Local energies for Rydberg atoms with blockade on a graph of six sites and seven bonds

The bonds ⟨ij⟩ are 1–2, 2–3, 3–4, 3–5, 4–5, 4–6, 5–6. Each atom is 0 or 1 (excited, at energy δ), and bonded atoms are never both excited. Each allowed flip has amplitude −g. Enclose the lowest eigenvalue E₀ for
  (a) g = 1 on sites 1, 2, 6 and 3 elsewhere; δ = 0 on site 3, −1 on sites 1, 6 and −2 elsewhere
  (b) g = 1; δ = 2 on site 2, −4 on site 6 and 0 elsewhere

Bounds are rounded outwards (lower ones down, upper ones up). Percentages come from the rounded numbers as printed.

(a) No off-diagonal element is positive, so by Perron–Frobenius some ground state is nonnegative and has every symmetry. Up to the site permutation (4 5), the amplitudes (with their weights) are ψ₁ on 000000 (1), ψ₂ on 100000 (1), ψ₃ on 010000 (1), ψ₄ on 001000 (1), ψ₅ on 000100 (2), ψ₆ on 000001 (1), ψ₇ on 101000 (1), ψ₈ on 100100 (2), ψ₉ on 100001 (1), ψ₁₀ on 010100 (2), ψ₁₁ on 010001 (1), ψ₁₂ on 001001 (1), ψ₁₃ on 101001 (1). The weight w counts the configurations that share an amplitude. H is symmetric for the squared norm Σ wψ², and ⟨H⟩ = Σ wψ(Hψ)/Σ wψ². On the amplitudes, H acts as
  (Hψ)₁ = −ψ₂ − ψ₃ − 3ψ₄ − 6ψ₅ − ψ₆
  (Hψ)₂ = −ψ₁ − ψ₂ − 3ψ₇ − 6ψ₈ − ψ₉
  (Hψ)₃ = −ψ₁ − 2ψ₃ − 6ψ₁₀ − ψ₁₁
  (Hψ)₄ = −3ψ₁ − ψ₇ − ψ₁₂
  (Hψ)₅ = −3ψ₁ − 2ψ₅ − ψ₈ − ψ₁₀
  (Hψ)₆ = −ψ₁ − ψ₆ − ψ₉ − ψ₁₁ − 3ψ₁₂
  (Hψ)₇ = −3ψ₂ − ψ₄ − ψ₇ − ψ₁₃
  (Hψ)₈ = −3ψ₂ − ψ₅ − 3ψ₈
  (Hψ)₉ = −ψ₂ − ψ₆ − 2ψ₉ − 3ψ₁₃
  (Hψ)₁₀ = −3ψ₃ − ψ₅ − 4ψ₁₀
  (Hψ)₁₁ = −ψ₃ − ψ₆ − 3ψ₁₁
  (Hψ)₁₂ = −ψ₄ − 3ψ₆ − ψ₁₂ − ψ₁₃
  (Hψ)₁₃ = −ψ₇ − 3ψ₉ − ψ₁₂ − 2ψ₁₃
The row sums are −12, −12, −10, −5, −7, −7, −6, −7, −7, −8, −5, −6, −7, so E₀ ≥ −12 (Gershgorin).

For any positive ψ, the lowest level is a weighted average of the entry-by-entry ratios Hψ/ψ, as the overlap of ψ with that nonnegative ground state shows. So the least ratio is a lower bound (Barta), while ⟨H⟩ is an upper bound. ψ = (6, 6, 5, 3, 4, 3, 4, 4, 3, 4, 2, 2, 3) gives Hψ = (−47, −51, −42, −24, −34, −20, −28, −34, −24, −35, −14, −17, −21), with ratios of about −7.83, −8.5, −8.4, −8, −8.5, −6.67, −7, −8.5, −8, −8.75, −7, −8.5, −7. The least gives E₀ ≥ −35/4 = −8.75, and ⟨H⟩ = (−282 − 306 − 210 − 72 − 272 − 60 − 112 − 272 − 72 − 280 − 28 − 34 − 63)/(36 + 36 + 25 + 9 + 32 + 9 + 16 + 32 + 9 + 32 + 4 + 4 + 9) = −2063/253 ≤ −8.1541.

ψ = (19, 20, 20, 9, 14, 7, 11, 14, 8, 17, 6, 6, 7) gives Hψ = (−158, −164, −167, −74, −116, −58, −87, −116, −64, −142, −45, −43, −55), with ratios of about −8.32, −8.2, −8.35, −8.22, −8.29, −8.29, −7.91, −8.29, −8, −8.35, −7.5, −7.17, −7.86. The least gives E₀ ≥ −142/17 ≥ −8.3530, and ⟨H⟩ = (−3002 − 3280 − 3340 − 666 − 3248 − 406 − 957 − 3248 − 512 − 4828 − 270 − 258 − 385)/(361 + 400 + 400 + 81 + 392 + 49 + 121 + 392 + 64 + 578 + 36 + 36 + 49) ≤ −8.2460.

Hence −8.3530 ≤ E₀ ≤ −8.2460, a gap of 2.5% of the trial energy's depth below the best unsymmetrized configuration (at −4). Numerically (uncertified) E₀ ≈ −8.2588, so the lower bound has 88% of the slack.

(b) Now
  (Hψ)₁ = −ψ₂ − ψ₃ − ψ₄ − 2ψ₅ − ψ₆
  (Hψ)₂ = −ψ₁ − ψ₇ − 2ψ₈ − ψ₉
  (Hψ)₃ = −ψ₁ + 2ψ₃ − 2ψ₁₀ − ψ₁₁
  (Hψ)₄ = −ψ₁ − ψ₇ − ψ₁₂
  (Hψ)₅ = −ψ₁ − ψ₈ − ψ₁₀
  (Hψ)₆ = −ψ₁ − 4ψ₆ − ψ₉ − ψ₁₁ − ψ₁₂
  (Hψ)₇ = −ψ₂ − ψ₄ − ψ₁₃
  (Hψ)₈ = −ψ₂ − ψ₅
  (Hψ)₉ = −ψ₂ − ψ₆ − 4ψ₉ − ψ₁₃
  (Hψ)₁₀ = −ψ₃ − ψ₅ + 2ψ₁₀
  (Hψ)₁₁ = −ψ₃ − ψ₆ − 2ψ₁₁
  (Hψ)₁₂ = −ψ₄ − ψ₆ − 4ψ₁₂ − ψ₁₃
  (Hψ)₁₃ = −ψ₇ − ψ₉ − ψ₁₂ − 4ψ₁₃
The row sums are −6, −5, −2, −3, −3, −8, −3, −2, −7, 0, −4, −7, −7, so E₀ ≥ −8.

ψ = (2, 2, 1, 2, 1, 6, 2, 1, 5, 1, 2, 5, 5) gives Hψ = (−13, −11, −4, −9, −4, −38, −9, −3, −33, 0, −11, −33, −32), with ratios of about −6.5, −5.5, −4, −4.5, −4, −6.33, −4.5, −3, −6.6, 0, −5.5, −6.6, −6.4. The least gives E₀ ≥ −33/5 = −6.6, and ⟨H⟩ = (−26 − 22 − 4 − 18 − 8 − 228 − 18 − 6 − 165 − 22 − 165 − 160)/(4 + 4 + 1 + 4 + 2 + 36 + 4 + 2 + 25 + 2 + 4 + 25 + 25) = −421/69 ≤ −6.1014.

ψ = (6, 5, 2, 5, 2, 18, 4, 2, 16, 1, 5, 16, 15) gives Hψ = (−34, −30, −9, −26, −9, −115, −25, −7, −102, −2, −30, −102, −96), with ratios of about −5.67, −6, −4.5, −5.2, −4.5, −6.39, −6.25, −3.5, −6.375, −2, −6, −6.375, −6.4. The least gives E₀ ≥ −32/5 = −6.4, and ⟨H⟩ = (−204 − 150 − 18 − 130 − 36 − 2070 − 100 − 28 − 1632 − 4 − 150 − 1632 − 1440)/(36 + 25 + 4 + 25 + 8 + 324 + 16 + 8 + 256 + 2 + 25 + 256 + 225) = −3797/605 ≤ −6.2760.

Hence −6.4 ≤ E₀ ≤ −6.2760, a gap of 5.4% of the trial energy's depth below the best unsymmetrized configuration (at −4). Numerically E₀ ≈ −6.3145, so the lower bound has 69% of the slack.